Certified correlations of a spin-(½, ½, 1, 1) Heisenberg strip with four sites, two triangles and one square per cell

Each cell n ∈ ℤ has spins aₙ, bₙ, cₙ and dₙ of lengths ½, ½, 1 and 1 (ħ = 1), and

H = Σₙ [aₙ·bₙ + aₙ·cₙ + cₙ·bₙ₊₁ + bₙ·cₙ + cₙ·aₙ₊₁ + bₙ·dₙ + dₙ·aₙ₊₁].

Bound the mean of O = aₙ·cₙ, averaged over n, in every ground state, and then other correlations.

Bounds, including those on probabilities, are rounded outwards (lower ones down, upper ones up). Widths and probabilities come from the printed bounds.

The spectrum of O runs from −1 to 0.5. A matrix-product state of bond dimension χ = 48 has energy at most U = −3.6598 per cell. A ground state of H is a trial state for H + tΣₙO, so if that operator's energy is at least L(t), then t⟨O⟩ ≥ L(t) − U.

For t = 1, that operator is the sum of the translates of

K = a₂·b₂ + 2 a₂·c₂ + c₁·b₂ + b₂·c₂ + c₁·a₂ + b₂·d₂ + d₁·a₂.

The lowest sectors of K begin at −3.890 for total spin 1, −4.220 for 2 and −4.5153 for 3. So ⟨O⟩ ≥ (−4.516 + 3.6598)/1 ≥ −0.857.

For t = −1, take

K = a₂·b₂ + c₁·b₂ + b₂·c₂ + c₁·a₂ + b₂·d₂ + d₁·a₂.

The lowest sectors of K begin at −2.962 for total spin 1, −3.181 for 2 and −3.3184 for 3. So ⟨O⟩ ≤ (−3.319 + 3.6598)/(−1) ≤ −0.340.

Averaged over translations, any state's density matrix on the consecutive sites a₁, b₁, c₁, d₁, a₂, b₂, c₂, d₂, a₃ (written a₁…a₃) has equal marginals on its first and last five spins. Minimizing the energy over all such matrices, at round values of t picked with hindsight from the optimization below, gives:

t | L(t) | ⟨O⟩
−1 | −3.273 | ≤ −0.386
−0.5 | −3.450 | ≤ −0.419
−0.2 | −3.6031 | ≤ −0.283
0.5 | −4.068 | ≥ −0.817
1 | −4.454 | ≥ −0.795
2 | −5.301 | ≥ −0.821

With t optimized for each side, and shown rounded, the interval closes as follows. Each row rests on separate certificates, which are not printed. Widths are fractions of the operator's spectral range.

best cluster tried of each length, by L(0) | L(0) | best t (lower, upper) | ⟨O⟩ | width | time
c₁…d₂ | −3.769 | 1.22, −0.726 | −0.840 to −0.371 | 31% | 0.3 s
b₁…d₂ | −3.766 | 1.22, −0.715 | −0.840 to −0.380 | 31% | 0.5 s
a₁…d₂ | −3.742 | 1.007, −0.659 | −0.801 to −0.385 | 28% | 0.8 s
a₁…a₃ | −3.724 | 0.92, −0.57 | −0.794 to −0.421 | 25% | 2 s

Without any U, a₁…a₃ allows −1 to 0.5; with U = −2.74999 (χ = 1), −1 to 0.312; with U = −3.314 (χ = 2), −0.957 to −0.064; with U = −3.639 (χ = 4), −0.815 to −0.388.

The same method bounds other means. The last two columns, from the density matrix that gives L(0) and from the trial state, are uncertified.

operator | spectral range | proved on a₁…a₃ | width | at L(0) | trial state
aₙ·bₙ | 1 | 0.112 to 0.243 | 13% | 0.198 | 0.186
aₙ·cₙ | 1.5 | −0.794 to −0.421 | 25% | −0.632 | −0.575
bₙ·cₙ | 1.5 | −0.784 to −0.432 | 23% | −0.625 | −0.623
bₙ·dₙ | 1.5 | −0.861 to −0.522 | 23% | −0.711 | −0.725
cₙ·dₙ | 3 | 0.730 to 0.993 | 8.8% | 0.922 | 0.934
(cₙ·dₙ)² | 3 | 1 to 1.089 | 3.0% | 1.002 | 1.002
dₙ·bₙ₊₁ | 1.5 | −0.548 to −0.129 | 28% | −0.352 | −0.333
bₙ·aₙ₊₁ | 1 | 0.177 to 0.25 | 7.3% | 0.236 | 0.228
dₙ·cₙ₊₁ | 3 | 0.645 to 0.995 | 12% | 0.897 | 0.842

These averages over n have consequences. The term aₙ·bₙ has a positive mean energy, at least 0.112. The spins aₙ and cₙ add up to ½ with mean probability 61.4 to 86.3%. The spins bₙ and cₙ add up to ½ with mean probability 62.1 to 85.6%. The spins bₙ and dₙ are entangled for at least some n, as −0.522 < −0.5, the limit for separable states.